An angle-dependent inverse-square term in two dimensions

(a) In polar coordinates in two dimensions, let K = −∇² − 1/r + V(θ)/r² with V = cos θ + (1/2) cos 2θ (ħ²/2m = 1). Decide whether K is bounded below among states odd in θ, and if so enclose its lowest energy E₀ there.
(b) As in (a), with V = cos θ + cos 2θ.
(c) As in (a), with V = 6 + cos θ + 9 cos 2θ.

Bounds are rounded outwards (lower ones down, upper ones up). Gaps and percentages come from the rounded numbers as printed.

(a) Let Λ be the lowest level among states odd in θ of the angular operator H = −d²/dθ² + V. The radial problem has Λ/r², so by Hardy's inequality K is bounded below in this sector if Λ > 0, and not if Λ < 0. Writing ψ = f(θ) sin θ turns H into −Δ + V on f, where Δf = f″ + 2f′ cot θ, with weight sin²θ, and V gains the constant 1. With c = cos θ ∈ [−1, 1] and the constant 1 included, V = c² + c + 1/2.

For real W(θ), integrating ‖f′ + Wf‖² by parts gives H = A†A + U, with A = d/dθ + W and U = V + div W − W², where div W = W′ + 2W cot θ. As A†A ≥ 0, Λ ≥ inf U, and a number lies under U if the difference can be written with no negative term. With W = a sin θ, U = (a² + 1)c² + (3a + 1)c + 1/2 − a², and inf U is largest near a = −0.229. For W = −(1/4) sin θ,
  div W = −3c/4 and W² = 1/16 − c²/16
  U = 17c²/16 + c/4 + 7/16
  U − 5/12 = 17c²/16 + c/4 + 1/48 = (17/16)(c + 2/17)² + 5/816 ≥ 0
so Λ ≥ 5/12 > 0.4166.

Take f = 1 − c/3, so that f′ = (1/3) sin θ. Averaging over the normalized measure, ⟨cⁿ⁺²⟩/⟨cⁿ⟩ = (n + 1)/(n + 4) and odd moments vanish, so ⟨c²⟩ = 1/4 and ⟨c⁴⟩ = 1/8. Then
  norm = ⟨c²/9 − 2c/3 + 1⟩ = 1/36 + 1 = 37/36
  kinetic = ⟨−c²/9 + 1/9⟩ = −1/36 + 1/9 = 1/12
  potential = ⟨c⁴/9 − 5c³/9 + 7c²/18 + 2c/3 + 1/2⟩ = 1/72 + 7/72 + 1/2 = 11/18
and Λ ≤ (1/12 + 11/18)/(37/36) = 25/37 < 0.6757.

So K is bounded below in this sector. Its Friedrichs extension has E₀ = −1/(1 + 2√Λ)², which increases with Λ: E₀ ≥ −1/(1 + 2√(5/12))² = −1/(1 + √15/3)² > −0.1906 and E₀ ≤ −1/(1 + 2√(25/37))² < −0.1430.

So −0.1906 ≤ E₀ ≤ −0.1430, a gap of 33% of the binding energy. Numerically (uncertified) E₀ ≈ −0.14366. On the same scale the lower bound misses it by 33%, and the upper by 0.46%.

(b) With c = cos θ ∈ [−1, 1] and the constant 1 included, V = 2c² + c.

With W = (bc + a) sin θ, U = b²c⁴ + 2abc³ + (a² − b² + 4b + 2)c² + (−2ab + 3a + 1)c − a² − b, and inf U is largest near a = −0.264 and b = −0.462. For W = (−7c/15 − 4/15) sin θ,
  div W = −28c²/15 − 4c/5 + 7/15 and W² = −49c⁴/225 − 56c³/225 + 11c²/75 + 56c/225 + 16/225
  U = 49c⁴/225 + 56c³/225 − c²/75 − 11c/225 + 89/225
  U − 193/500 = (49/225)(c² + 4c/7 − 1/5)² + (1/375)(c + 1/6)² + 13/16875 ≥ 0
so Λ ≥ 193/500 = 0.386.

Take f = 1 − c/4 − c²/6, so that f′ = (c/3 + 1/4) sin θ. Averaging over the normalized measure, ⟨cⁿ⁺²⟩/⟨cⁿ⟩ = (n + 1)/(n + 4) and odd moments vanish, so ⟨c²⟩ = 1/4, ⟨c⁴⟩ = 1/8 and ⟨c⁶⟩ = 5/64. Then
  norm = ⟨c⁴/36 + c³/12 − 13c²/48 − c/2 + 1⟩ = 1/288 − 13/192 + 1 = 539/576
  kinetic = ⟨−c⁴/9 − c³/6 + 7c²/144 + c/6 + 1/16⟩ = −1/72 + 7/576 + 1/16 = 35/576
  potential = ⟨c⁶/18 + 7c⁵/36 − 11c⁴/24 − 61c³/48 + 3c²/2 + c⟩ = 5/1152 − 11/192 + 3/8 = 371/1152
and Λ ≤ (35/576 + 371/1152)/(539/576) = 9/22 < 0.4091.

So K is bounded below in this sector. Its Friedrichs extension has E₀ = −1/(1 + 2√Λ)², which increases with Λ: E₀ ≥ −1/(1 + 2√(193/500))² > −0.1989 and E₀ ≤ −1/(1 + 2√(9/22))² < −0.1925.

So −0.1989 ≤ E₀ ≤ −0.1925, a gap of 3.3% of the binding energy. Numerically (uncertified) E₀ ≈ −0.19276. On the same scale the lower bound misses it by 3.2%, and the upper by 0.13%.

(c) With c = cos θ ∈ [−1, 1] and the constant 1 included, V = 18c² + c − 2.

With W = (bc + a) sin θ, U = b²c⁴ + 2abc³ + (a² − b² + 4b + 18)c² + (−2ab + 3a + 1)c − a² − b − 2, and inf U is largest near a = −0.123 and b = −2.88. For W = (−3c − 1/8) sin θ,
  div W = −12c² − 3c/8 + 3 and W² = −9c⁴ − 3c³/4 + 575c²/64 + 3c/4 + 1/64
  U = 9c⁴ + 3c³/4 − 191c²/64 − c/8 + 63/64
  U − 11/15 = 9c⁴ + 3c³/4 − 191c²/64 − c/8 + 241/960 = 9(c² + c/24 − 1/6)² + 1/960 ≥ 0
so Λ ≥ 11/15 > 0.7333.

Take f = 1 − c², so that f′ = 2c sin θ. Averaging over the normalized measure, ⟨cⁿ⁺²⟩/⟨cⁿ⟩ = (n + 1)/(n + 4) and odd moments vanish, so ⟨c²⟩ = 1/4, ⟨c⁴⟩ = 1/8 and ⟨c⁶⟩ = 5/64. Then
  norm = ⟨c⁴ − 2c² + 1⟩ = 1/8 − 1/2 + 1 = 5/8
  kinetic = ⟨−4c⁴ + 4c²⟩ = −1/2 + 1 = 1/2
  potential = ⟨18c⁶ + c⁵ − 38c⁴ − 2c³ + 22c² + c − 2⟩ = 45/32 − 19/4 + 11/2 − 2 = 5/32
and Λ ≤ (1/2 + 5/32)/(5/8) = 21/20 = 1.05.

So K is bounded below in this sector. Its Friedrichs extension has E₀ = −1/(1 + 2√Λ)², which increases with Λ: E₀ ≥ −1/(1 + 2√(11/15))² > −0.1359 and E₀ ≤ −1/(1 + 2√(21/20))² = −1/(1 + √105/5)² < −0.1075.

So −0.1359 ≤ E₀ ≤ −0.1075, a gap of 25% of the binding energy. Numerically (uncertified) E₀ ≈ −0.11371. On the same scale the lower bound misses it by 20%, and the upper by 5.5%.